Two qubits with ZZ coupling, and one mode with transverse coupling

With Pauli matrices X, Y, Z and an untruncated oscillator a, in units of a's quantum,
H = 0.5(Z₁ + Z₂) + 0.25Z₁Z₂ + a†a + 0.5(X₁ + X₂)(a + a†).
Bound the ground energy E from below, by sums of squares and by constraints on the ground state's moments.

Bounds are rounded outwards (lower ones down, upper ones up). Gaps and percentages come from the printed numbers, unless stated otherwise.

H is real and commutes with Z₁Z₂(−1)^(a†a) and the relabelling (2 → 1, 1 → 2). A Ritz state with up to 12 quanta gives E ≤ −1.27619513, which is S ≈ 0.526 below the uncoupled level at −0.750. Dropping the square A†A with A = 0.5(X₁ + X₂) + a leaves −0.5 + 0.5(Z₁ + Z₂) − 0.5X₁X₂ + 0.25Z₁Z₂, so E ≥ −1.3681, a gap of 0.17 S.

Any other squares A†A may be dropped too, if what remains acts on the qubits alone. Letting A combine a, a† and qubit operators of the same symmetry gives −1.2898, closing 85% of that gap. Further terms in A, the best pair first, with the runners-up in brackets:
X₁X₂a and X₁X₂a†: −1.2810, 95% closed (in their place, the pair with Z₁Z₂a would reach about −1.2865 and that with Y₁Y₂a −1.2875).
Y₁Y₂a and Y₁Y₂a†: −1.27705, 99% closed (in their place, the pair with Z₁Z₂a would reach about −1.27705 and that with (Z₁a + Z₂a) −1.28094).

Allowing every A that is linear in the oscillator is the same as minimizing ⟨H⟩ over moments of degree 2 with all ⟨A†A⟩ ≥ 0, and gives −1.27682. An eigenstate also has ⟨[H, O]⟩ = 0, which that optimum violates. Of the most violated cases, these four gain most, with shares from unrounded bounds:
[H, X₁a] = −0.5 − 0.5X₁X₂ − X₁a + iY₁a + 0.5iY₁Z₂a has the mean 0.0038. Imposed alone, it closes 2.0% of what is left.
[H, X₁X₂a²] = −X₁a − X₂a − 2X₁X₂a² + i(X₁Y₂a² + Y₁X₂a²) has the mean 0.0042. Imposed alone, it closes under 1% of what is left.
[H, iY₁Z₂a] = 0.5(Y₁Y₂ − Z₁Z₂) + 0.5X₁a + X₁Z₂a − iY₁Z₂a + Y₁Y₂a² + Y₁Y₂a†a − Z₁Z₂a² − Z₁Z₂a†a has the mean 0.0038. Imposed alone, it closes under 1% of what is left.
[H, X₁Z₂a] = −0.5Z₂ − 0.5iX₁Y₂ + 0.5iY₁a − X₁Z₂a + iY₁Z₂a − i(X₁Y₂a² + X₁Y₂a†a) has the mean −2.2e-4. Imposed alone, it closes under 1% of what is left.
A ground state has ⟨O†[H, O]⟩ ≥ 0 as well, since O cannot lower its energy. One case limits the fourth moment:
O = a²: ⟨X₁a†²a + X₂a†²a + 2a†²a²⟩ ≤ 0.

In the table O runs over the products whose commutator fits the degree, and ⟨Oᵢ†[H, Oⱼ]⟩ is a positive matrix.
constraints | moments | lower bound | gap/S | time
degree 2: squares | 19 | −1.27682 | 0.0012 | 9 ms
and [H, O] | 19 | −1.27657 | 7.1e-4 | 10 ms
and O†[H, O] | 19 | −1.27657 | 7.1e-4 | 30 ms
degree 4: squares alone | 44 | −1.27682 | 0.0012 | 30 ms
and O†[H, O] for O = a² | 44 | −1.276221 | 4.9e-5 | 20 ms
and [H, O] | 44 | −1.276210 | 2.8e-5 | 30 ms
and O†[H, O] | 44 | −1.27619569* | 1.1e-6 | 0.1 s
*Proved, but the solver was too inaccurate to tell whether these constraints give more.
Squares of degree 4 alone gain nothing, as their quartic terms cannot cancel. The solver's residuals are bounded with the ground state's ‖aᵏψ‖ ≤ 1, which follows from taking those powers for O. Maximizing ⟨H⟩ under the last row's constraints gives E ≤ −1.2761947 with no trial state.

With ⟨H⟩ held below the Ritz bound, the sixth row encloses these moments of the equal mixture of ground states:
moment | first row's optimum (uncertified) | proved
⟨Z₁⟩ | −0.566 | [−0.5666, −0.5663]
⟨Z₁Z₂⟩ | 0.347 | [0.3482, 0.3485]
⟨X₁a⟩ | −0.737 | [−0.7353, −0.7351]
⟨a²⟩ | 0.737 | [0.7351, 0.7353]
⟨a†a⟩ | 0.676 | [0.6735, 0.6737]